Temple's inequality by Wick ordering in two dimensions

(a) A particle in two dimensions has H = −∇² + V with V = x⁴/5 + y⁴/2 + xy²/4 + y² (ħ²/2m = 1). E₀ is its lowest energy. Enclose E₀ from the mean and variance of H in a Gaussian.
(b) As in (a), with V = x⁴/5 + y⁴/2 + xy²/4 + 4y².

Bounds are rounded outwards (lower ones down, upper ones up), and energy variances are rounded up. Gaps and percentages come from the rounded numbers as printed.

(a) The ground state is unchanged by every reversal of coordinates that keeps V; let E₁ be the next such level. With V₀ = 9x²/16 + y²,
  V − V₀ = (1/5)(x² − y²/4 − 45/32)² + (39/80)(y² − 125/312)² + (1/10)(xy + 5y/4)² + 3y²/32 − 2365/4992
V₀'s first such excited state is the one that grows as x times its Gaussian, at 3/4 + 1 + 3/2 = 13/4, so E₁ ≥ 13/4 − 2365/4992 > 27/10 = ρ. If E₁ ≥ ρ, then (H − E₀)(H − ρ) ≥ 0, so a state of mean energy η < ρ and variance σ² gives Temple's bounds η − σ²/(ρ − η) ≤ E₀ ≤ η.

If a Gaussian φ² gives x the variance α, the Wick powers :x²: = x² − α, :x³: = x³ − 3αx and :x⁴: = x⁴ − 6αx² + 3α² are orthogonal, with ⟨(:xⁿ:)²⟩ = n!αⁿ. Mixed powers are their products. In them, the constant term of Hφ/φ is η and the rest gives σ².

Take φ = e^(−x²/2 − y²), with variances (1/2, 1/4). Then
  Hφ/φ = x⁴/5 + y⁴/2 + xy²/4 − x² − 3y² + 3
    = (1/5):x⁴: + (1/2):y⁴: + (1/4):xy²: − (2/5):x²: − (9/4):y²: + (1/16):x: + 319/160
  σ² = (1/5)²(3/2) + (1/2)²(3/32) + (1/4)²(1/16) + (2/5)²(1/2) + (9/4)²(1/8) + (1/16)²(1/2) ≤ 0.803
with 79% of that from :y²:. So η = 319/160 and E₀ ≥ 319/160 − 0.803/(27/10 − 319/160) = 77451/90400 > 0.856.

Take φ = e^(−5x²/12 − 3y²/4), with variances (3/5, 1/3). Then
  Hφ/φ = x⁴/5 + y⁴/2 + xy²/4 − 25x²/36 − 5y²/4 + 7/3
    = (1/5):x⁴: + (1/2):y⁴: + (1/4):xy²: + (23/900):x²: − (1/4):y²: + (1/12):x: + 706/375
  σ² = (1/5)²(1944/625) + (1/2)²(8/27) + (1/4)²(2/15) + (23/900)²(18/25) + (1/4)²(2/9) + (1/12)²(3/5) ≤ 0.226
with 55% of that from :x⁴:. So η = 706/375 and E₀ ≥ 706/375 − 0.226/(27/10 − 706/375) > 1.606.

So 1.606 ≤ E₀ ≤ 1.883, a gap of 15% of the zero-point energy. Numerically (uncertified) E₀ ≈ 1.8578. On the same scale the lower bounds 0.856 and 1.606 miss it by 54% and 14%, and the upper bounds 1.994 and 1.883 by 7.3% and 1.4%.

(b) With V₀ = 9x²/16 + 4y²,
  V − V₀ = (1/5)(x² − y²/4 − 45/32)² + (39/80)(y² − 125/312)² + (1/10)(xy + 5y/4)² + 3y²/32 − 2365/4992
V₀'s first such excited state is the one that grows as x times its Gaussian, at 3/4 + 2 + 3/2 = 17/4, so E₁ ≥ 17/4 − 2365/4992 > 37/10 = ρ.

Take φ = e^(−x²/2 − y²), with variances (1/2, 1/4). Then
  Hφ/φ = x⁴/5 + y⁴/2 + xy²/4 − x² + 3
    = (1/5):x⁴: + (1/2):y⁴: + (1/4):xy²: − (2/5):x²: + (3/4):y²: + (1/16):x: + 439/160
  σ² = (1/5)²(3/2) + (1/2)²(3/32) + (1/4)²(1/16) + (2/5)²(1/2) + (3/4)²(1/8) + (1/16)²(1/2) ≤ 0.24
with 33% of that from :x²:. So η = 439/160 and E₀ ≥ 439/160 − 0.24/(37/10 − 439/160) = 20341/8160 > 2.492.

Take φ = e^(−9x²/20 − 21y²/20), with variances (5/9, 5/21). Then
  Hφ/φ = x⁴/5 + y⁴/2 + xy²/4 − 81x²/100 − 41y²/100 + 3
    = (1/5):x⁴: + (1/2):y⁴: + (1/4):xy²: − (43/300):x²: + (213/700):y²: + (5/84):x: + 3602/1323
  σ² = (1/5)²(5000/2187) + (1/2)²(5000/64827) + (1/4)²(250/3969) + (43/300)²(50/81) + (213/700)²(50/441) + (5/84)²(5/9) ≤ 0.14
with 65% of that from :x⁴:. So η = 3602/1323 and E₀ ≥ 3602/1323 − 0.14/(37/10 − 3602/1323) > 2.579.

So 2.579 ≤ E₀ ≤ 2.723, a gap of 5.3% of the zero-point energy. Numerically (uncertified) E₀ ≈ 2.7038. On the same scale the lower bounds 2.492 and 2.579 miss it by 7.8% and 4.6%, and the upper bounds 2.744 and 2.723 by 1.5% and 0.71%.